Ground-state bootstrap of coupled anharmonic modes

On the whole of ℝ², with ħ = 1, H = ½(p_x² + p_y²) + V and
  V = −2x² + 0.5x⁴ + 2y² + 0.5y⁴ − 0.1x²y² + 2xy².
Bound the ground energy E₀ on both sides.

Bounds, including derived ones, are rounded outwards (lower ones down, upper ones up). Widths and growth factors come from the printed numbers, and keep two significant digits.

The ground state is invariant under y → −y. The partial derivatives of V are
  V_x = 2x³ − 0.2xy² + 2y² − 4x
  V_y = −0.2x²y + 2y³ + 4xy + 4y
Stationarity, ⟨[H, O]⟩ = 0, gives
  O = xp_x: ⟨p_x²⟩ = 2⟨x⁴⟩ − 0.2⟨x²y²⟩ + 2⟨xy²⟩ − 4⟨x²⟩
  O = yp_y: ⟨p_y²⟩ = −0.2⟨x²y²⟩ + 2⟨y⁴⟩ + 4⟨xy²⟩ + 4⟨y²⟩
  O = p_x: 2⟨x³⟩ − 0.2⟨xy²⟩ + 2⟨y²⟩ − 4⟨x⟩ = 0
So E₀ = ⟨ε⟩, with ε = 1.5x⁴ − 0.3x²y² + 1.5y⁴ + 5xy² − 4x² + 4y².

Every state has ⟨O†O⟩ ≥ 0, and the ground state also has ⟨O†[H, O]⟩ ≥ 0, as O cannot lower its energy. For O = ∂_x + W, with a polynomial W, these are ⟨P⟩ ≥ 0 and ⟨N⟩ ≥ 0, where
  P = xV_x + W² − W_x, N = ½V_xx − 2WV_x + 0.5|∇W|², and likewise in the other variables.

From below:
  O = ∂_x + 1.3 + 0.3x − 0.8x² + 0.9y²: P₁ = 2.64x⁴ − 1.64x²y² + 0.81y⁴ − 0.48x³ + 2.54xy² − 5.99x² + 2.34y² + 2.38x + 1.39
  O = ∂_y + 1.8y + 0.9xy: P₂ = 0.61x²y² + 2y⁴ + 7.24xy² + 7.24y² − 0.9x − 1.8
  ε − 0.5P₁ − 0.5P₂ = 0.18x⁴ + 0.215x²y² + 0.095y⁴ + 0.24x³ + 0.11xy² − 1.005x² − 0.79y² − 0.74x + 0.205
This equals −1.72 + vᵀGv, where the positive pivots of G's Gaussian elimination show that it is a sum of squares:
  v = (y², x², x, 1), G = [0.095, 0.1075, 0.055, −0.395; 0.1075, 0.18, 0.12, −0.56; 0.055, 0.12, 0.115, −0.37; −0.395, −0.56, −0.37, 1.925], pivots ≈ 0.095, 0.058, 0.026, 0.030
Hence E₀ ≥ −1.72.

From above:
  O = ∂_x + 1.3x: N₃ = −5.2x⁴ + 0.52x²y² − 5.2xy² + 13.4x² − 0.1y² − 1.155
  O = ∂_y + 2.9y: N₄ = 1.16x²y² − 11.6y⁴ − 23.2xy² − 0.1x² − 20.2y² + 2x + 6.205
  −ε − 0.29N₃ − 0.17N₄ − 0.01V_x = 0.008x⁴ − 0.048x²y² + 0.472y⁴ − 0.02x³ + 0.454xy² + 0.131x² − 0.557y² − 0.3x − 0.7199
This equals −1 + vᵀGv:
  v = (y², x², x, 1), G = [0.472, −0.024, 0.227, −0.2785; −0.024, 0.008, −0.01, 0; 0.227, −0.01, 0.131, −0.15; −0.2785, 0, −0.15, 0.2801], pivots ≈ 0.47, 0.0068, 0.021, 0.079
Hence E₀ ≤ 1.

Give weight 1 to x and y and weight 2 to each momentum. Both conditions, for all O up to a total weight, and stationarity, for products of two such O, form a semidefinite program in the moments. Its least and greatest ⟨H⟩ bound E₀, and its duals are checked exactly. The width between the bounds is relative to the zero-point energy, E₀ − min V ≈ 2.44.

constraints | free moments | lower | upper | width | seconds
⟨V⟩ with position moments only | 8 | −3.0824 | none | — | 0.02
weight 2, without ⟨O†[H, O]⟩ ≥ 0 | 7 | −1.47 | none | — | 0.03
weight 2 (8 operators) | 10 | −1.47 | 0.87 | 0.96 | 0.05
weight 3 (16 operators) | 20 | −0.699 | 0.74 | 0.59 | 0.08
weight 4 (30 operators) | 30 | −0.6398 | 0.52 | 0.48 | 0.2
weight 5 (50 operators) | 48 | −0.638386 | −0.6361 | 9.4×10⁻⁴ | 0.7
weight 6 (80 operators) | 65 | −0.63834717 | −0.638307 | 1.6×10⁻⁵ | 3
weight 7 (120 operators) | 93 | −0.63834646 | −0.63834551 | 3.9×10⁻⁷ | 13
weight 8 (175 operators) | 119 | −0.63834644 | −0.63834642 | 8.2×10⁻⁹ | 55

Trial states give E₀ ≤ −0.52 (Hartree product) and E₀ ≤ −0.63834643 (44 oscillator states a variable). The bootstrap's upper bound passes the first at weight 5.

With constraints left out at weight 5, each bound's distance from the opposite end of the best interval, [−0.63834644, −0.63834643], grows by the factor in brackets:

restriction | lower | upper
no product of two momenta | −0.63883 (×12) | 0.37 (×450)
no O above weight 2 mixes variables | −0.6422 (×97) | 0.26 (×400)
⟨O†[H, O]⟩ ≥ 0 only to weight 4, stationarity kept | −0.6398 (×37) | 0.52 (×520)
⟨O†O⟩ only to weight 4 | −0.63909 (×19) | −0.41 (×100)
no O of weight 5 acts on y | −0.63860 (×6.4) | −0.44 (×88)

The same constraints bound other means. The further columns are uncertified.

mean of | certified at weight 5 | a loose optimum at weight 2, without ⟨O†[H, O]⟩ ≥ 0 | Hartree product state
x | [−1.4138, −1.4096] | −0.34 | −1.40
x² | [2.2144, 2.2189] | 2.59 | 2.14
y² | [0.7530, 0.7547] | 0.97 | 0.61
x²y² | [2.0027, 2.0083] | 2.83 | 1.31
x⁴ | [6.501, 6.519] | 7.13 | 5.98
p_x² | [1.3802, 1.3887] | 0.43 | 1.42

O = y − 0.53xy − 0.08x²y − 0.13y³ has zero mean, ⟨O[H, O]⟩ ≤ 0.9019 and ⟨O²⟩ ≥ 1.4812, so E₁ − E₀ ≤ 0.609 (diagonalization gives 0.601). The variance of x is at least 0.215, so the dipole sum rule makes its polarizability at least 4 × 0.215² ≥ 0.184. The harmonic approximation min V + ½Σω, with min V ≈ −3.082 and ω ≈ 1.98, 4.37, gives 0.093, which is provably too high.